A dodecomino in the magnetic field B = 2

· · · ■ ·
· ■ ■ ■ ■
■ ■ ■ ■ ·
■ ■ ■ · ·

These unit squares have the origin at the picture's lower left corner. Bound the lowest eigenvalue λ₁ of the continuum (−i∇ − A)², with curl A = B and hard walls.

Bounds, including that on |A|, are rounded outwards (lower ones down, upper ones up). Percentages come from the printed bounds.

The flux is 2×12/2π = 3.82 quanta. Take A = B(0.1x − 0.6y + 0.9, 0.4x − 0.1y − 0.8).

hull corner | A/B | squared
(0, 2) | (−0.3, −1) | 1.09
(0, 0) | (0.9, −0.8) | 1.45
(3, 0) | (1.2, 0.4) | 1.6
(5, 2) | (0.2, 1) | 1.04
(5, 3) | (−0.4, 0.9) | 0.97
(4, 4) | (−1.1, 0.4) | 1.37
(3, 4) | (−1.2, 0) | 1.44
(1, 3) | (−0.8, −0.7) | 1.13

So |A| ≤ 1.27B, and by the triangle inequality no √λₙ moves faster than 1.27 per unit of B. If the bound so carried for level n exceeds Ritz value n − 1, Lehmann–Goerisch restores tight lower bounds below n. Each step thus spends at least one level. At B = 0, where Lehmann–Goerisch starts the chain from Liu's bound on a higher level, 2.2860 ≤ λ₁ ≤ 2.2863. Each row carries one bound to the next field, checks it against the Ritz value below it, and encloses λ₁ there.

at the old B | new B | carried bound | Ritz | λ₁
λ₃₀ ≥ 40.98 | 0.08 | (√40.98 − 0.1016)² ≥ 39.68 | λ₂₉ ≤ 38.78 | 2.286 to 2.288
λ₂₇ ≥ 37.38 | 0.1 | (√37.38 − 0.0254)² ≥ 37.07 | λ₂₆ ≤ 36.53 | 2.287 to 2.288
λ₂₆ ≥ 36.20 | 0.14 | (√36.20 − 0.0508)² ≥ 35.59 | λ₂₅ ≤ 34.80 | 2.288 to 2.289
λ₂₅ ≥ 34.57 | 0.22 | (√34.57 − 0.1016)² ≥ 33.38 | λ₂₄ ≤ 32.82 | 2.292 to 2.293
λ₂₄ ≥ 32.65 | 0.3 | (√32.65 − 0.1016)² ≥ 31.49 | λ₂₃ ≤ 30.92 | 2.298 to 2.299
λ₂₃ ≥ 30.66 | 0.32 | (√30.66 − 0.0254)² ≥ 30.37 | λ₂₂ ≤ 29.71 | 2.300 to 2.301
λ₂₁ ≥ 28.81 | 0.34 | (√28.81 − 0.0254)² ≥ 28.53 | λ₂₀ ≤ 28.15 | 2.301 to 2.303
λ₁₉ ≥ 27.64 | 0.52 | (√27.64 − 0.2286)² ≥ 25.28 | λ₁₈ ≤ 24.97 | 2.323 to 2.324
λ₁₈ ≥ 24.74 | 0.56 | (√24.74 − 0.0508)² ≥ 24.23 | λ₁₇ ≤ 23.97 | 2.329 to 2.330
λ₁₇ ≥ 23.84 | 0.6 | (√23.84 − 0.0508)² ≥ 23.34 | λ₁₆ ≤ 23.00 | 2.335 to 2.336
λ₁₆ ≥ 22.88 | 0.7 | (√22.88 − 0.127)² ≥ 21.68 | λ₁₅ ≤ 21.42 | 2.353 to 2.354
λ₁₅ ≥ 21.36 | 0.8 | (√21.36 − 0.127)² ≥ 20.20 | λ₁₄ ≤ 19.95 | 2.373 to 2.374
λ₁₄ ≥ 19.88 | 0.86 | (√19.88 − 0.0762)² ≥ 19.20 | λ₁₃ ≤ 19.08 | 2.387 to 2.388
λ₁₃ ≥ 18.93 | 0.9 | (√18.93 − 0.0508)² ≥ 18.49 | λ₁₂ ≤ 18.36 | 2.396 to 2.398
λ₁₂ ≥ 18.29 | 1.1 | (√18.29 − 0.254)² ≥ 16.18 | λ₁₁ ≤ 16.07 | 2.450 to 2.452
λ₁₁ ≥ 15.93 | 1.16 | (√15.93 − 0.0762)² ≥ 15.32 | λ₁₀ ≤ 15.07 | 2.469 to 2.470
λ₁₀ ≥ 15.03 | 1.24 | (√15.03 − 0.1016)² ≥ 14.25 | λ₉ ≤ 14.04 | 2.494 to 2.496
λ₉ ≥ 13.97 | 1.3 | (√13.97 − 0.0762)² ≥ 13.40 | λ₈ ≤ 13.25 | 2.515 to 2.516
λ₈ ≥ 13.19 | 1.48 | (√13.19 − 0.2286)² ≥ 11.58 | λ₇ ≤ 11.49 | 2.581 to 2.583
λ₇ ≥ 11.39 | 1.54 | (√11.39 − 0.0762)² ≥ 10.88 | λ₆ ≤ 10.80 | 2.605 to 2.607
λ₆ ≥ 10.70 | 1.76 | (√10.70 − 0.2794)² ≥ 8.950 | λ₅ ≤ 8.829 | 2.701 to 2.702
λ₅ ≥ 8.745 | 1.9 | (√8.745 − 0.1778)² ≥ 7.725 | λ₄ ≤ 7.604 | 2.767 to 2.768
λ₄ ≥ 7.573 | 2 | (√7.573 − 0.127)² ≥ 6.890 | λ₃ ≤ 5.764 | 2.81763 to 2.81800

After 23 steps with 2006 quintic functions (12 s), 2.81763 ≤ λ₁ ≤ 2.81800, a width of 0.070% of the magnetic shift, which is about 2.81800 − 2.2860 = 0.532. Also 4.093 ≤ λ₂ ≤ 4.095 and 5.759 ≤ λ₃ ≤ 5.764. The Landau bound λ₁ ≥ B reaches 71% of λ₁, and the diamagnetic bound, which is the field-free 2.2860, reaches 81%. Uncertified, the field-free state has the position covariance C ≈ [0.422, 0.147; 0.147, 0.303], so its shift B² det C/tr C ≈ 0.586 in the best linear gauge is 1.10 times the true one.